Sturmian bounds for H₆⁵⁺ as a piece of the face-centred cubic lattice

Nuclei 1–6, each of charge 1, are fixed at (0,1,1), (1,0,1), (1,1,0), (1,1,2), (2,2,0) and (2,2,2), in units of 2.5/√2. An electron in ℝ³, at distances r₁, …, r₆ from them, has H = −½Δ − 1/r₁ − … − 1/r₆ in atomic units. We enclose its ground energy E.

Bounds are rounded outwards (lower ones down, upper ones up), and the ratios Mv/v up for E's lower bound and down for its upper one. Gaps and percentages of −E come from the printed bounds.

The point group C₂v makes the sites within {1,2}, {3,4} and {5,6} equivalent. The table gives the distances Rᵢⱼ, the potential of the other charges Zⱼ, and ⟨H⟩ (rounded up) in each nucleus's own 1s orbital. Distances, overlaps and matrices are shown rounded, but used unrounded.
site | to 1 | to 2 | to 3 | to 4 | to 5 | to 6 | Σ Zⱼ/Rᵢⱼ | 1s energy
1 | 0 | 2.5 | 2.5 | 2.5 | 4.33 | 4.33 | 1.66 | −2.13
3 | 2.5 | 2.5 | 0 | 3.54 | 2.5 | 4.33 | 1.71 | −2.18
5 | 4.33 | 4.33 | 2.5 | 4.33 | 0 | 3.54 | 1.38 | −1.86
Site 3 gives E ≤ −2.18, and merging all 6 units of charge gives E ≥ −18.

In the inner product of −½Δ + k²/2, k/rᵢ = Σₙ Pᵢₙ/n, where Pᵢₙ projects on the n² Sturmians of shell n about site i (hydrogen orbitals, all with exponent k). So H ≥ −k²/2 exactly when K = Σ ZᵢPᵢₙ/n is at most k (Birman–Schwinger). Past shell N, replacing 1/n by 1/(N+1) raises K and gives a lower bound on E, while replacing it by 0 gives an upper bound. As Σₙ Pᵢₙ = 1, either leaves a finite matrix.

For N = 1, K ≤ 3 + ½Σ ZᵢPᵢ₁, and that sum's nonzero eigenvalues are those of Mᵢⱼ = S(Rᵢⱼ)Zⱼ, with the overlap S(R) = (1+kR)e^(−kR). For a positive v, the top one lies between the least and greatest (Mv)ᵢ/vᵢ (Collatz–Wielandt). At k = 3.55, S(2.5) = 0.0014 and the rest are under 0.0005. With v = 1 the greatest ratio is 1.005. So K ≤ 3 + 1.005/2 ≤ 3.55, and E ≥ −6.30125.
For the upper bound, K ≥ Σ ZᵢPᵢ₁. At k = 1.4, S(2.5) = 0.136, S(3.54) = 0.042 and S(4.33) = 0.016. Here are M, with its columns summed over equivalent sites, and a v:
M | 1,2 | 3,4 | 5,6 | v | Mv/v
1 | 1.136 | 0.272 | 0.033 | 13 | 1.401
3 | 0.272 | 1.042 | 0.152 | 12 | 1.412
5 | 0.033 | 0.152 | 1.042 | 6 | 1.418
So K reaches 1.401 ≥ 1.4, and E ≤ −0.98.

More shells, with k tuned, give these bounds in interval arithmetic. Only functions invariant under C₂v are needed, as the ground state is positive.
N | functions | tail 6/(N+1) | lower | upper | gap/(−E) | time
1 | 3 | 3 | −6.14 | −0.98 | 208% | 20 ms
2 | 12 | 2 | −3.62 | −1.44 | 88% | 20 ms
3 | 30 | 3/2 | −2.80 | −1.90 | 36% | 20 ms
4 | 60 | 6/5 | −2.59 | −2.21 | 15% | 30 ms
6 | 168 | 6/7 | −2.500 | −2.434 | 2.7% | 50 ms
8 | 360 | 2/3 | −2.487 | −2.463 | 0.97% | 0.1 s
12 | 1092 | 6/13 | −2.4808 | −2.4736 | 0.29% | 1.4 s
14 | 1680 | 2/5 | −2.4799 | −2.4754 | 0.18% | 3.0 s
From N = 8 to 14 the gap falls like N^−3.0. The upper bound passes site 3's −2.18 by N = 4. An uncertified Ritz calculation in 294 Gaussians gives −2.4782.

A cut only misprices the weight beyond it. Here, uncertified, are the N = 14 trial state's weights ⟨Pᵢₙ⟩ in percent, the Gaussians' ⟨1/rᵢ⟩ = −∂E/∂Zᵢ, and the same derivative of the N = 2 lower bound.
site | n=1 | 2 | 3 | 4 | 5 | 6 | 7 | n>7 | ⟨1/rᵢ⟩ | at N=2
1 | 16.3 | 25.8 | 31.5 | 19.0 | 3.6 | 1.5 | 0.7 | 1.6 | 0.609 | 1.33
3 | 15.1 | 21.6 | 27.6 | 22.7 | 7.8 | 1.8 | 1.1 | 2.3 | 0.573 | 1.21
5 | 0.9 | 3.2 | 11.0 | 23.6 | 29.1 | 19.7 | 6.5 | 6.0 | 0.301 | 0.892
So ⟨−½Δ⟩ ≈ −2.478 + 2×0.609 + 2×0.573 + 2×0.301 ≈ 0.49. Cutting only some sites from 8 shells to 2 drops the lower bound from −2.487 to −2.908 for {5,6} (17% of −E), −2.631 for {3,4} (5.8%) and −2.619 for {1,2} (5.3%).

Changing the charge of {1,2}, at N = 8:
charge | E
0.25 | [−1.779, −1.759]
0.5 | [−1.977, −1.958]
0.75 | [−2.208, −2.189]
1 | [−2.487, −2.463]
1.25 | [−2.831, −2.787]
1.5 | [−3.251, −3.163]
E is concave in it, with slope −2⟨1/r₁⟩. So the chords from 1 to 0.75 and 1.25 prove 0.51 ≤ ⟨1/r₁⟩ ≤ 0.736.